An acceptor in a cubic valence band without spin–orbit coupling

The Luttinger parameters are γ₁ = 1, γ₂ = 0.2 and γ₃ = 0.1. With spin-1 matrices J, in effective atomic units, H = 0.9p² − 0.6Σ_a p_a²J_a² − 0.3Σ_(a<b) p_ap_b(J_aJ_b + J_bJ_a) − 1/r. Enclose E, the lowest level with F_z = L_z + J_z ≡ 0 mod 4 and even parity, in the 3D continuum.

Bounds, including intermediate ones, are rounded outwards (lower ones down, upper ones up), and each ε up to which W ≥ 0 is proved is rounded down; even an exact value may get a small safety margin. Gaps and percentages come from the printed numbers.

The bands' inverse masses are 0.6 and 1.8 along [001], and 0.8 and 1.4 along [111]. The kinetic energy is ½p·Gp for a 9×9 matrix G, whose symmetric choice has eigenvalues 0.3 (×3), 0.9 (×3), 1.5 (×2) and 2.4. The momenta commute, so 0.3iε_abc J_c can be added to G_ab for free, which makes them 0.6 (×6), 1.2 (×2) and 3.

The kinetic energy is at least 0.2995p², and the sector's lowest Coulomb level has n = 1, so E ≥ −1/(2·0.599·1²) ≥ −0.8348. From above, the trial function e^(−λr) with nℓ, m, spin = 1s, 0, 0 has ⟨H⟩ = 0.5λ² − λ, and λ = 1 gives E ≤ −0.5.

To prove E ≥ ε, show that H − ε has no negative eigenvalue. For a share t of the kinetic energy, write H − ε = [t(p² + λ²)/2 − 1/r] + W. The bracket is diagonal in the Sturmians, which are Coulomb functions with the common exponent λ and ⟨1/r⟩ = 1. Its entries are tλn − 1, with n = radial nodes + ℓ + 1, so only the first few are negative. W is a sum of squares ‖Xψ‖². Projecting each Xψ on a few Sturmians can only lower it, and leaves a finite matrix (Bazley–Fox).

Take t = 0.59, λ = 1.45 and ε = −0.6203, so that W = ½p·(G − 0.59)p + 0.0000625. Drop the last term, which is positive. Let c₁ to c₁₀ be ψ's coefficients on (nℓ, m, spin) = (1s, 0, 0), (2s, 0, 0), (3s, 0, 0), (3d, 1, −1), (3d, 0, 0), (3d, −1, 1), (4s, 0, 0), (4d, 1, −1), (4d, 0, 0), (4d, −1, 1). The bracket is nonnegative on all others, and on these it gives
  −0.1445c₁² + 0.711c₂² + 1.5665c₃² + 1.5665c₄² + 1.5665c₅² + 1.5665c₆² + 2.422c₇² + 2.422c₈² + 2.422c₉² + 2.422c₁₀².
Projected on n ≤ 3, the term in p·(G − t)p adds
  0.2675(c₁ + (√2/3)c₂ − (√3/3)c₃ + (20√2/41)c₄ − (80√6/123)c₅ + (20√2/41)c₆ − (1/3)c₇ + (20√3/123)c₈ − (80/123)c₉ + (20√3/123)c₁₀)²
  + 0.2973(c₂ − (√2/2)c₇ + (10√6/41)c₈ − (40√2/41)c₉ + (10√6/41)c₁₀)²
  + 0.2729(c₄ − 0.02694c₅ + 0.9681c₆ + (√6/6)c₈ − 0.01100c₉ + 0.3952c₁₀)²
  + 0.02548(c₅ − 0.009198c₆ + (√6/6)c₉ − 0.003755c₁₀)²
  + 0.01712(c₆ + (√6/6)c₁₀)²
  + 0.2274(c₈ − 0.02694c₉ + 0.9681c₁₀)²
  + 0.02123(c₉ − 0.009198c₁₀)²
  + 0.01427(c₁₀)².
The sum has the diagonal 0.123, 1.07, 1.66, 1.97, 2.27, 1.97, 2.60, 2.82, 3.13, 2.82. Eliminating c₁₀ down to c₁ gives the pivots 2.82, 3.09, 2.75, 2.55, 1.95, 2.19, 1.85, 1.62, 0.949, 0.014. With no negative pivots, E ≥ −0.6203.

Now every square is projected on n ≤ N + 1 and ℓ ≤ max ℓ + 1. The upper bound is Rayleigh–Ritz's on n ≤ N, with its own λ, and both are checked in interval arithmetic.
N | max ℓ | functions | λ | t | lower | upper | gap/binding | seconds, given λ
1 | 0 | 1 | 1.4 | 0.59 | −0.625 | −0.500 | 0.22 | 0.09
2 | 1 | 2 | 1.4 | 0.59 | −0.605 | −0.500 | 0.18 | 0.08
3 | 2 | 6 | 1.4 | 0.59 | −0.586 | −0.5677 | 0.032 | 0.09
5 | 4 | 21 | 1.4 | 0.59 | −0.5783 | −0.5730 | 0.0092 | 0.07
7 | 5 | 43 | 1.4 | 0.58 | −0.5762 | −0.57378 | 0.0042 | 0.08
10 | 6 | 112 | 1.4 | 0.58 | −0.57499 | −0.57410 | 0.0016 | 0.1
14 | 7 | 192 | 1.4 | 0.58 | −0.57452 | −0.574168 | 6.1e-4 | 0.3
20 | 8 | 468 | 1.4 | 0.58 | −0.57432 | −0.574184 | 2.4e-4 | 0.9
24 | 9 | 600 | 1.4 | 0.58 | −0.574263 | −0.574186 | 1.3e-4 | 2
The binding energy obeys 0.574186 ≤ −E ≤ 0.574263, and relative gaps use its lower end. The earlier lower bounds fall short of the best upper one by 45% (G's least eigenvalue) and 8.0% (the worked projection).

Keeping only the lowest angular momenta, at N = 14 and the same λ, with t searched afresh:
max ℓ | its weight in ψ at N = 24 (uncertified) | lower | upper
0 | 0.9467 | −0.588 | −0.499
2 | 0.0521 | −0.57507 | −0.5718
4 | 0.0011 | −0.57454 | −0.57402

At N = 14 and λ = 1.4, a small t leaves more Sturmians with tλn < 1, and a large t makes W ≥ 0 fail sooner:
t | 1/(tλ) | W ≥ 0 is proved up to ε = | lower
0.06 | 11.9 | −0.0588 | none found
0.1 | 7.14 | −0.0980 | −0.585
0.3 | 2.38 | −0.2940 | −0.5755
0.58 | 1.23 | −0.5684 | −0.57452

The best Ritz function's moments (uncertified), with the first trial's in brackets, are ⟨1/r⟩ ≈ 1.15 (1.00), ⟨r⟩ ≈ 1.33 (1.50), ⟨p²⟩ ≈ 1.47 (1.00) and ⟨J_z²⟩ ≈ 0.0123 (0).

Other levels, bounded the same way:
sector | level | lower | upper | level − E ≥ | ≤
F_z ≡ 1 mod 4, even | 1 | −0.57436 | −0.57418 | −0.00018 | 0.00009
F_z ≡ 1 mod 4, odd | 1 | −0.17804 | −0.17802 | 0.39614 | 0.39625
F_z ≡ 0 mod 4, odd | 1 | −0.17804 | −0.17802 | 0.39614 | 0.39625

Varying a factor on γ₂ and γ₃:
factor | binding at least | at most
0.3 | 0.50668 | 0.50679
0.6 | 0.52611 | 0.52622
0.9 | 0.55939 | 0.55956
1 | 0.57418 | 0.57427